Free energy of the Ising antiferromagnet on a two-dimensional net with coordination 4

The infinite net has sites A, B, C and D in each cell (x,y). The bonds are A–B, A–C, A–C(0,−1), A–D(0,−1), B–C, B–D(1,0), B–D(1,−1), C–D and their translates, where a bare letter means cell 0. Each site has a spin + or −, and δᵢⱼ is 1 for equal spins and 0 otherwise. The Boltzmann weight has a factor (2/3)^δᵢⱼ for each bond. Up to a shift of the energy's zero, that is H = −ΣJσᵢσⱼ with βJ = −0.203. Z sums these weights on a box of N sites with free boundaries. Bound p = lim (ln Z)/N, which is −βf per site.

Bounds are rounded outwards (lower ones down, upper ones up). Gaps and percentages come from the printed numbers.

The best product state found is uniform. By Gibbs–Bogoliubov, p is at least any state's entropy plus its mean log weight, here ln 2 + ln(2/3), so p ≥ 0.2876.

Order the sites by y, then x, then letter, and write the weight as a product of one factor W per site, which depends on that site and on a few earlier ones, its shield. Summing over the last site turns its W into a number R(shield), and so on backwards, so each site multiplies Z by between min R and max R. Moving a positive factor from some sites in one W to their translates in another leaves p unchanged, and can make R more even. Each site is numbered 0, and its shield 1, 2, … is the first k of its list.
A: D(0,−1), C(0,−1), D(1,−1), B(−1,0), D(2,−1), D(−1,0), C(−1,0), C(1,−1), D(3,−1), C(2,−1)
B: A, D(1,−1), B(−1,0), D(2,−1), C(1,−1), D(−1,0), C(−1,0), D(3,−1), C(2,−1), D(−2,0)
C: B, A, B(−1,0), D(−1,0), C(−1,0), D(2,−1), C(1,−1), D(1,−1), D(−2,0), C(−2,0)
D: C, B(−1,0), D(−1,0), C(−1,0), B, D(2,−1), D(−2,0), C(−2,0), C(1,−1), D(1,−1)
Shield states are listed up to reversing all spins.

With nothing moved, only the sites that interact with site 0 matter.
A: W = (2/3)^(δ₀₁ + δ₀₂), so R(++) = 4/9 + 1 = 13/9, R(+−) = 2×2/3 = 4/3.
B: W = (2/3)^(δ₀₁ + δ₀₂), so R(++) = 4/9 + 1 = 13/9, R(+−) = 2×2/3 = 4/3.
C: W = (2/3)^(δ₀₁ + δ₀₂), so R(++) = 4/9 + 1 = 13/9, R(+−) = 2×2/3 = 4/3.
D: W = (2/3)^(δ₀₁ + δ₀₂), so R(++) = 4/9 + 1 = 13/9, R(+−) = 2×2/3 = 4/3.
Hence 4/3 × 4/3 × 4/3 × 4/3 ≤ e^(4p) ≤ 13/9 × 13/9 × 13/9 × 13/9, and 0.287 ≤ p ≤ 0.368.

At k = 2, move factors from 1,2 of A to 0,1 of D and 1,2 of C to 0,1 of B.
A: W = (2/3)^(δ₀₁ + δ₀₂) · (12/13)^δ₁₂, and R = 16/39 + 12/13 = 4/3 always.
B: W = (2/3)^(δ₀₁ + δ₀₂) · (13/12)^δ₀₁, so R(++) = 13/27 + 1 = 40/27, R(+−) = 13/18 + 2/3 = 25/18.
C: W = (2/3)^(δ₀₁ + δ₀₂) · (12/13)^δ₁₂, and R = 16/39 + 12/13 = 4/3 always.
D: W = (2/3)^(δ₀₁ + δ₀₂) · (13/12)^δ₀₁, so R(++) = 13/27 + 1 = 40/27, R(+−) = 13/18 + 2/3 = 25/18.
Hence 4/3 × 25/18 × 4/3 × 25/18 ≤ e^(4p) ≤ 4/3 × 40/27 × 4/3 × 40/27, and 0.308 ≤ p ≤ 0.341.

At k = 3, move factors from 1,2 of A to 0,1 of D; 1,3 of A to 3,0 of D; 1,2 of B to 0,3 of A; 1,2 of C to 0,1 of B; 1,3 of C to 0,3 of B and 1,2 of D to 0,3 of C.
A: W = (2/3)^(δ₀₁ + δ₀₂) · (12/13)^δ₁₂ · (79/78)^δ₁₃ · (33/31)^δ₀₃, so R(+++) = 0.4423 + 0.9349 = 1.3772, R(++−) = 0.4103 + 0.9826 = 1.3929, R(+−+) = 0.7188 + 0.6752 = 1.3940, R(+−−) = 0.666667 + 0.709677 ≈ 1.3763.
B: W = (2/3)^(δ₀₁ + δ₀₂) · (31/33)^δ₁₂ · (13/12)^δ₀₁ · (78/79)^δ₀₃, so R(+++) = 0.4466 + 0.9394 = 1.3860, R(++−) = 0.4523 + 0.9275 = 1.3798, R(+−+) = 0.713080 + 0.666667 ≈ 1.3797, R(+−−) = 0.72222 + 0.65823 ≈ 1.3805.
C: W = (2/3)^(δ₀₁ + δ₀₂) · (12/13)^δ₁₂ · (79/78)^δ₁₃ · (33/31)^δ₀₃, so R(+++) = 0.4423 + 0.9349 = 1.3772, R(++−) = 0.4103 + 0.9826 = 1.3929, R(+−+) = 0.7188 + 0.6752 = 1.3940, R(+−−) = 0.666667 + 0.709677 ≈ 1.3763.
D: W = (2/3)^(δ₀₁ + δ₀₂) · (13/12)^δ₀₁ · (78/79)^δ₀₃ · (31/33)^δ₁₂, so R(+++) = 0.4466 + 0.9394 = 1.3860, R(++−) = 0.4523 + 0.9275 = 1.3798, R(+−+) = 0.713080 + 0.666667 ≈ 1.3797, R(+−−) = 0.72222 + 0.65823 ≈ 1.3805.
Hence, rounding outwards, 1.3763 × 1.3797 × 1.3763 × 1.3797 ≤ e^(4p) ≤ 1.3940 × 1.3860 × 1.3940 × 1.3860, and 0.3206 ≤ p ≤ 0.3293.

At k = 6, move factors from 1,2 of A to 0,1 of D; 1,3 of A to 3,0 of D; 2,3 of A to 4,0 of D; 1,2 of B to 0,3 of A; 2,3 of C to 0,4 of A; 1,2 of C to 0,1 of B; 1,3 of C to 0,3 of B and 1,2 of D to 0,3 of C.
A: W = (2/3)^(δ₀₁ + δ₀₂) · (35/38)^δ₁₂ · (83/82)^(δ₁₃ + δ₂₃) · (33/31)^δ₀₃ · (84/85)^δ₀₄. The 32 sums run from R(++−−++) = 0.4094 + 0.9689 = 1.3783 to R(+−+−++) = 0.7183 + 0.6669 = 1.3852.
B: W = (2/3)^(δ₀₁ + δ₀₂) · (31/33)^δ₁₂ · (13/12)^δ₀₁ · (84/85)^δ₀₃. The 32 sums run from R(+−++++) = 0.7137 + 0.6667 = 1.3804 to R(++++++) = 0.4470 + 0.9394 = 1.3864.
C: W = (2/3)^(δ₀₁ + δ₀₂) · (85/84)^(δ₁₃ + δ₂₃) · (12/13)^δ₁₂ · (17/16)^δ₀₃, so R(++++++) = R(+++++−) = R(++++−+) = R(++++−−) = R(+++−++) = R(+++−+−) = R(+++−−+) = R(+++−−−) = 0.4463 + 0.9452 = 1.3915, R(++−+++) = R(++−++−) = R(++−+−+) = R(++−+−−) = R(++−−++) = R(++−−+−) = R(++−−−+) = R(++−−−−) = 0.41026 + 0.98077 ≈ 1.3910, and otherwise R = 1.3914.
D: W = (2/3)^(δ₀₁ + δ₀₂) · (38/35)^δ₀₁ · (82/83)^(δ₀₃ + δ₀₄) · (16/17)^δ₁₂. The 32 sums run from R(++−−++) = 0.4542 + 0.9186 = 1.3728 to R(++++++) = 0.4433 + 0.9412 = 1.3845.
Hence, rounding outwards, 1.3782 × 1.3803 × 1.3910 × 1.3727 ≤ e^(4p) ≤ 1.3852 × 1.3864 × 1.3916 × 1.3845, and 0.3224 ≤ p ≤ 0.3271.

Next, arbitrary moved factors are optimized for each side separately, the lower one by a local search. The upper bound is then the Markov entropy decomposition, which replaces the entropy per site by that of a site given its shield. Gaps are relative to Δ = p − 0.2877, the gain over uniformly random states, which is 0.0367 at the midpoint of the best bounds.
k | shield states | p ≥ | p ≤ | gap/Δ | time
2 | 8 | 0.308 | 0.341 | 90% | 0.05 s
3 | 16 | 0.3217 | 0.3270 | 14% | 0.05 s
4 | 32 | 0.3237 | 0.3252 | 4.1% | 0.06 s
5 | 64 | 0.32429 | 0.32452 | 0.63% | 0.08 s
6 | 128 | 0.32431 | 0.32450 | 0.52% | 0.09 s
7 | 256 | 0.32435 | 0.32446 | 0.30% | 0.1 s
8 | 512 | 0.324395 | 0.324415 | 0.054% | 0.2 s
9 | 1,024 | 0.324397 | 0.324413 | 0.044% | 0.6 s
10 | 2,048 | 0.3244042 | 0.3244055 | 0.0035% | 2 s

The Bethe approximation, 0.3285, lies 11% of Δ above the best upper bound. At k = 8, the upper bound is 0.368 with nothing moved, no better with one-site factors, 0.324418 with pairs, no better with triples and 0.324415 with four-site factors, as with all factors.

The local distribution that attains the k = 10 upper bound has, uncertified, ⟨δᵢⱼ⟩ = 0.415, against 0.500 in the product state. With the weight (2/3)^(δᵢⱼ) changed to w^(δᵢⱼ), w = 1000/1503 gives p ≤ 0.3227481 and w = 167/250 gives p ≤ 0.3260643. As p is convex in ln w, with slope 2⟨δᵢⱼ⟩, chords to p ≥ 0.3244042 prove 0.4144 ≤ ⟨δᵢⱼ⟩ ≤ 0.4155, averaged over bonds. For the entropy s = p − 2⟨δᵢⱼ⟩ ln(2/3) that means 0.66045 ≤ s ≤ 0.66135, out of ln 2 = 0.693.